One proton and three neutrons in the 0g9/2 shell with a delta force: bounds on the lowest I = 4, T = 1 level

One proton and three neutrons occupy one j = 9/2 orbit, a finite basis of 20 states, as in the simplest model of ⁸⁴Nb on a ⁸⁰Zr core. In MeV,
H = −2 n₀ − 0.52 n₁ − 0.48 n₂ − 0.22 n₃ − 0.25 n₄ − 0.18 n₅ − 0.15 n₆ − 0.2 n₇ − 0.08 n₈ − 0.36 n₉,
where n_J counts the pairs of angular momentum J = 0, …, 9 (isospin 1 for even J, 0 for odd). The pair energies are those of an attractive contact force whose spin-triplet strength is 0.5 times its singlet strength, scaled and rounded. Bound E, the lowest of the six levels with total spin I = 4 and isospin T = 1.

Bounds are rounded outwards (lower ones down, upper ones up), and the certificate's collected terms down. Gaps and percentages come from the printed numbers.

⟨H⟩ depends only on the mean n_J ≥ 0, so minimizing it under any conditions that every state obeys bounds E from below. There are 4·3/2 = 6 pairs, so E ≥ 6·(−2) = −12. Written as a sum over pairs, T² fixes Y = n₀ + n₂ + n₄ + n₆ + n₈ at T(T + 1)/2 + 3·4·2/8 = 4. Likewise I² fixes X = 2 n₁ + 6 n₂ + 12 n₃ + 20 n₄ + 30 n₅ + 42 n₆ + 56 n₇ + 72 n₈ + 90 n₉ at I(I + 1) + 4·2·j(j + 1) = 20 + 198 = 218. These sum rules give −7.71, at n₀ = 125/36, n₈ = 19/36 and n₉ = 2.

The square of the rank-k multipole operator (k = 2, …, 9) can't be negative. Recoupled into pairs, it is G_k = 4 + 2 Σ R_k(J) n_J ≥ 0, with R_k(J) = −10(−1)^J{9/2 9/2 J; 9/2 9/2 k} (a 6j symbol). The isovector one (k ≥ 1) is G′_k = 12 + 2 (Σ_(J even) − 3 Σ_(J odd)) R_k(J) n_J ≥ 0. The SO(5) quasi-spin Casimir gives n₀ = [(4 − v)(22 − v)/4 + t(t + 1) − 2]/10 at seniority v and reduced isospin t. State counting allows (v, t) = (2, 1) and (4, 1), with n₀ = 1 and 0, so n₀ ≤ 1.

Of these 18 inequalities the minimum violates six. Each step imposes the violated one that raises the bound most. Only the closest runners-up are named, and bounds come from the unrounded minima.
1. Imposing n₀ ≤ 1 gives E ≥ −4.04, at n₀ = 1, n₂ = 89/33, n₈ = 10/33 and n₉ = 2. In its place, G₅ (which was −3.0) would give −6.03, G₉ (which was −2.9) would give −6.13 and G₇ (which was −3.0) would give −6.28.
2. G₉ = 4 − (92378 n₀ − 75582 n₁ + 50388 n₂ − 27132 n₃ + 11628 n₄ − 3876 n₅ + 969 n₆ − 171 n₇ + 19 n₈ − n₉)/46189 is −0.942 there. Imposing G₉ ≥ 0 gives E ≥ −3.93, at n₀ = 1, n₁ ≈ 0.305, n₂ ≈ 2.29, n₈ ≈ 0.710 and n₉ ≈ 1.70. In its place, G′₁ (which was −4.3) would give −3.93.
Now all 18 hold. For a certificate, subtract the conditions with rounded multipliers, collect terms, and give all 6 pairs the lowest coefficient:
H ≥ H − 1.386 (1 − n₀) − 0.1208 G₉ − 0.3532 (Y − 4) − 0.004065 (X − 218)
≥ 0.429 − 0.726 n₀ − 0.726 n₁ − 0.726 n₂ − 0.340 n₃ − 0.655 n₄ − 0.313 n₅ − 0.672 n₆ − 0.429 n₇ − 0.726 n₈ − 0.726 n₉
≥ 0.429 − 6·0.726 ≥ −3.93.
Leaving out one group at a time, the linear program falls to −5.15 without seniority and by just 0.001 (before rounding) without the odd-rank G_k, and can spare the G′_k or the even-rank G_k.

Trial states in this sector bound E from above. One of greatest G₂, with n_J ≈ 0.61, 0.18, 0.89, 0.63, 1.18, 0.18, 0.31, 0.02, 1.00, 1.00, gives E ≤ −2.69. The best I = 4, T = 1 vector in 68 determinants (8 ms), with n_J ≈ 0.98, 0.10, 0.27, 0.39, 1.50, 0.39, 0.32, 0.35, 0.93, 0.78, gives E ≤ −3.14. The best vector's excess of 0.79 MeV over −3.93 comes from the certificate's terms (multiplier times value in the unrounded state), led by 0.1208·1.78 for G₉ (27%), 0.413·0.386 for n₅ (20%), 0.386·0.388 for n₃ (19%), 0.071·1.50 for n₄ (13%) and 0.297·0.350 for n₇ (13%). The other 8% is rounding and smaller terms.

For O of the form a†a†a† (T1) or a†a†a (T2), the three-body terms of O†O + OO† ≥ 0 cancel, which leaves 49 matrix conditions on the n_J, of size ≤ 10. Step 2 violates eleven, above all T2 at rank 9/2 and isospin 1/2. That one implies −52 n₀ + 217 n₁ − 26 n₂ + 143 n₃ + 15 n₄ + 79 n₅ + 31 n₆ + 18 n₇ + 40 n₈ − 26 n₉ ≥ 0, where step 2 has −61, and this cut alone gives −3.85. With all 49, a minimum (uncertified) has n_J ≈ 1.00, 0.51, 1.66, 0.00, 0.46, 0.00, 0.00, 0.00, 0.88, 1.49.
conditions | E ≥ | gap | time
sum rules | −7.71 | 267% | <1 ms
linear program | −3.93 | 46% | 1 ms
+ T1 | −3.93 | 46% | 20 ms
+ T2 | −3.79 | 38% | 50 ms
Gaps to the upper bound are shares of the 1.71 MeV of binding below −1.43, the mean energy of all T = 1 states. So −3.79 ≤ E ≤ −3.14 MeV, with the lower bound from the T2 row, whose own certificate isn't printed.

Nearby spins have these numbers of levels, two lower bounds and upper bound.
I | levels | linear program | + T1, T2 | E ≤
1 | 4 | −3.72 | −3.59 | −2.85
2 | 4 | −3.99 | −3.85 | −3.25
3 | 7 | −3.67 | −3.54 | −2.75
4 | 6 | −3.93 | −3.79 | −3.14
5 | 8 | −3.58 | −3.46 | −2.74
6 | 7 | −3.82 | −3.69 | −3.10
7 | 8 | −3.45 | −3.35 | −2.73
8 | 6 | −3.67 | −3.55 | −3.09
The lowest T = 1 level lies at or below −3.25. Run on all 15 possible spins, listed or not, the linear program leaves I ≤ 9 for it, the least bound among the rest being −2.00 at I = 10. Adding T1 and T2 leaves I ≤ 8, the least bound among the rest being −3.19 at I = 9.